Consistent marginals for the spin-1 Heisenberg double sawtooth chain

Each cell n ∈ ℤ has spins aₙ, bₙ and cₙ of length 1 (ħ = 1), and

H = Σₙ [aₙ·bₙ + aₙ·cₙ + bₙ·aₙ₊₁ + cₙ·aₙ₊₁ + 1.5 aₙ·aₙ₊₁].

Bound the ground-state energy per cell, e, by requiring a cluster's density matrix to look translation invariant.

Gaps and percentages come from the printed, rounded numbers, unless stated otherwise.

On the consecutive sites a₁, b₁, c₁, a₂, b₂ (written a₁…b₂), sharing each term equally among its copies gives

K = (1/2) (a₁·b₁ + a₂·b₂) + a₁·c₁ + b₁·a₂ + c₁·a₂ + (3/2) a₁·a₂,

whose translates add up to H. The lowest sectors of K begin at −4.068 for total spin 0 (6 multiplets), −4.480 for 1 (15) and −4.6651 for 2 (15). So e ≥ −4.666 (bounds are verified and rounded outwards). Averaged over translations, the true state has the same reduced density matrix (marginal) on a₁b₁ and a₂b₂, and minimizing ⟨K⟩ under that condition raises the bound to −4.429. To see what matters, each row below requires one more operator to have the same mean on all its copies in the cluster. Each was picked for its gain and simplicity, from up to 13 tried at that step.

operator | copies' means in the previous optimal density matrix | e ≥ | part of the full gain so far
aₙ·bₙ | 0.08, −0.98 | −4.466 | 84%
(aₙ·bₙ)² | 1.24, 1.61 | −4.429 | 100%

The multipliers of these conditions add terms that cancel between translates. Rounded, they give the certificate

K′ = 0.7 a₁·b₁ + 0.3 a₂·b₂ + a₁·c₁ + b₁·a₂ + c₁·a₂ + 1.5 a₁·a₂ − 0.15 (a₁·b₁)² + 0.15 (a₂·b₂)².

The lowest sectors of K′ begin at −4.282 for total spin 0, −4.428 for 1 and −4.430 for 2. So e ≥ −4.430. The last row's −4.429 uses the multipliers before rounding, in a separate certificate.

On a₁…c₂, equal shares give −4.665, and equal marginals on a₁b₁c₁ and a₂b₂c₂ give −4.243.

operator | copies' means in the previous optimal density matrix | e ≥ | part of the full gain so far | lost if only this row is dropped (from unrounded values)
(aₙ·bₙ)² | 1.05, 2.02 | −4.437 | 54% | 4%
(aₙ·cₙ)² | 1.18, 2.06 | −4.317 | 82% | 12%
{bₙ·aₙ, aₙ·cₙ} (anticommutator) | 0.48, 1.84 | −4.262 | 95% | 17%
aₙ·bₙ | −0.48, −0.93 | −4.246 | 99% | 4%

Rounded, the multipliers of these conditions give

K″ = 0.55 a₁·b₁ + 0.45 a₂·b₂ + 0.5 a₁·c₁ + 0.5 a₂·c₂ + b₁·a₂ + c₁·a₂ + 1.5 a₁·a₂ − 0.1 (a₁·b₁)² + 0.1 (a₂·b₂)² − 0.15 (a₁·c₁)² + 0.15 (a₂·c₂)² − 0.1 {b₁·a₁, a₁·c₁} + 0.1 {b₂·a₂, a₂·c₂}.

The lowest sectors of K″ begin at −4.2679 for total spin 1, −4.2675 for 2, −4.249 for 3 and −4.261 for 4. So e ≥ −4.268. The last row's −4.246 uses the multipliers before rounding, and the full −4.243 uses all the conditions, in separate certificates.

Matrix-product states of bond dimension χ give e ≤ −3.505 (χ = 2), −3.817 (χ = 4), −3.873 (χ = 8), −3.900 (χ = 16) and −3.901 (χ = 32). The best product state found has −2.833, so the correlation energy is about 1.068. The table's three lower bounds impose no condition, equal means for the terms of H, and equal marginals. The gap from the third to −3.901 is given relative to the correlation energy.

best cluster tried of each length | states | no condition | terms of H | marginals | gap | time
a₁…a₂ | 81 | −4.5 | −4.5 | −4.5 | 56% | 0.5 s
a₁…b₂ | 243 | −4.666 | −4.466 | −4.429 | 49% | 0.2 s
a₁…c₂ | 729 | −4.665 | −4.438 | −4.243 | 32% | 0.3 s
a₁…a₃ | 2187 | −4.204 | −3.999 | −3.950 | 4.6% | 0.9 s
a₁…b₃ | 6561 | −4.256 | −3.997 | −3.946 | 4.2% | 6 s

Hence −3.946 ≤ e ≤ −3.901. The lower bound comes from the marginals on a₁…b₃, by a separate certificate that is not printed. On a₁…b₃, operators outside H close 53% of the gap left at −3.997.

uncertified mean | optimum on 5 spins | on 8 | trial state
aₙ·bₙ | −0.669 | −1.000 | −1.067
aₙ·cₙ | −1.071 | −1.003 | −1.067
bₙ·aₙ₊₁ | −1.036 | −0.998 | −1.067
cₙ·aₙ₊₁ | −0.794 | −0.994 | −1.067
aₙ·aₙ₊₁ | −0.573 | 0.033 | 0.243
(aₙ·bₙ)² | 1.651 | 1.951 | 2.029

With coefficient g on O = aₙ·aₙ₊₁, equal marginals within a₁…b₃ and freshly optimized trial states with χ ≤ 16 give:

g | e ≥ | e ≤ | product state | gap | ⟨O⟩ at the optimum | in the trial state
0.375 | −4.617 | −4.587 | −3.625 | 3.1% | 0.847 | 0.791
0.75 | −4.318 | −4.304 | −3.250 | 1.3% | 0.743 | 0.713
1.5 | −3.946 | −3.900 | −2.833 | 4.3% | 0.033 | 0.250
2.25 | −4.320 | −4.125 | −3.139 | 20% | −0.879 | −0.779
3 | −5.131 | −4.835 | −3.667 | 25% | −1.194 | −1.085